A particle in a convex hexagon

The vertices are A(2, 0), B(4, 0), C(6, 1), D(5, 6), E(0, 5) and F(0, 1). Bound the lowest eigenvalue λ of the continuum −∇² with hard walls.

Bounds are rounded outwards (lower ones down, upper ones up), and mean energies are rounded up. Gaps and errors come from the printed bounds.

Each side has a linear function d that vanishes on it, and a point's distance from it is d/|∇d|.

side | function | length | value at (3, 3) | length/distance
AB | d₁ = y | 2 | 3 | 2/3
BC | d₂ = 2y + 4 − x | √5 | 7 | 5/7
CD | d₃ = 31 − 5x − y | √26 | 13 | 2
DE | d₄ = x + 25 − 5y | √26 | 13 | 2
EF | d₅ = x | 4 | 3 | 4/3
FA | d₆ = x + 2y − 2 | √5 | 7 | 5/7

The area is S = 29, the perimeter P = 20.670, and the last column adds up to Q = 7.4286. As 26d₁ + d₃ + 5d₄ = 156, the inradius is R ≤ 156/(26 + √26 + 5√26) ≤ 2.757. With j = 2.4048255… the first zero of J₀, the classical inequalities for convex regions give:

name | inequality | bound
Hersch | λ ≥ (π/2R)² | 0.3246
Makai | λ ≥ (πP/4S)² | 0.3133
Faber–Krahn | λ ≥ πj²/S | 0.6264
Pólya–Szegő | λ ≤ j²Q/2S | 0.7408
Pólya | λ ≤ (πP/2S)² | 1.254

Next, |∇ψ|² = (1/10)(∂xψ − 3∂yψ)² + (1/10)(3∂xψ + ∂yψ)². The longest chords in these directions are (29/16)×(1, −3) (between B and (35/16, 87/16)) and (15/8)×(3, 1) (between F and (45/8, 23/8)). On a chord t×v, the squared derivative along v costs at least π²/t², so λ ≥ π²(128/4205 + 32/1125) ≥ 0.5811.

Barta's bound is the infimum of −∇²φ/φ for a positive φ. With φ = d₁^0.5 d₂^0.4 d₃^0.9 d₄^0.9 d₅^0.7 d₆^0.5 that ratio is

0.25/d₁² + 1.2/d₂² + 2.34/d₃² + 2.34/d₄² + 0.21/d₅² + 1.25/d₆² − 0.8/(d₁d₂) + 0.9/(d₁d₃) + 4.5/(d₁d₄) − 1/(d₁d₆) − 2.16/(d₂d₃) + 7.92/(d₂d₄) + 0.56/(d₂d₅) − 1.2/(d₂d₆) + 6.3/(d₃d₅) + 6.3/(d₃d₆) − 1.26/(d₄d₅) + 8.1/(d₄d₆) − 0.7/(d₅d₆).

Exact Bernstein coefficients on 19 triangles show it to be at least 0.482. At (2.7, 2.2), where d = (2.2, 5.7, 15.3, 16.7, 2.7, 5.1), it is 0.4832. This bound is below Faber–Krahn's.

Crouzeix–Raviart elements prove λ₂ ≥ 1.61, so Temple's bound is mean − variance/(1.61 − mean). The trial states are d₁d₂d₃d₄d₅d₆ times a polynomial. The mean energy and variance below belong to the polynomial that is best for Temple, and Rayleigh's upper bound has its own.

degree | terms | mean | variance | Temple | Rayleigh | gap/Rayleigh | time
0 | 1 | 0.9179 | 0.4509 | 0.2664 | 0.9179 | 71% | 9 ms
1 | 3 | 0.7639 | 0.12523 | 0.6158 | 0.7385 | 17% | 10 ms
2 | 6 | 0.81632 | 0.1471 | 0.6309 | 0.6990 | 9.7% | 10 ms
4 | 15 | 0.83882 | 0.1542 | 0.6388 | 0.6722 | 5.0% | 20 ms
6 | 28 | 0.8311 | 0.1481 | 0.6409 | 0.6640 | 3.5% | 30 ms
8 | 45 | 0.8220 | 0.1413 | 0.6426 | 0.6613 | 2.8% | 60 ms

Lehmann–Goerisch with 731 quintic finite-element functions gives 0.6595712 ≤ λ ≤ 0.6595714. Measured from the latter, Temple's error at degree 8 is about 9.8 times Rayleigh's. At B, with 153.4°, ψ grows as r^1.17, but these polynomials as r².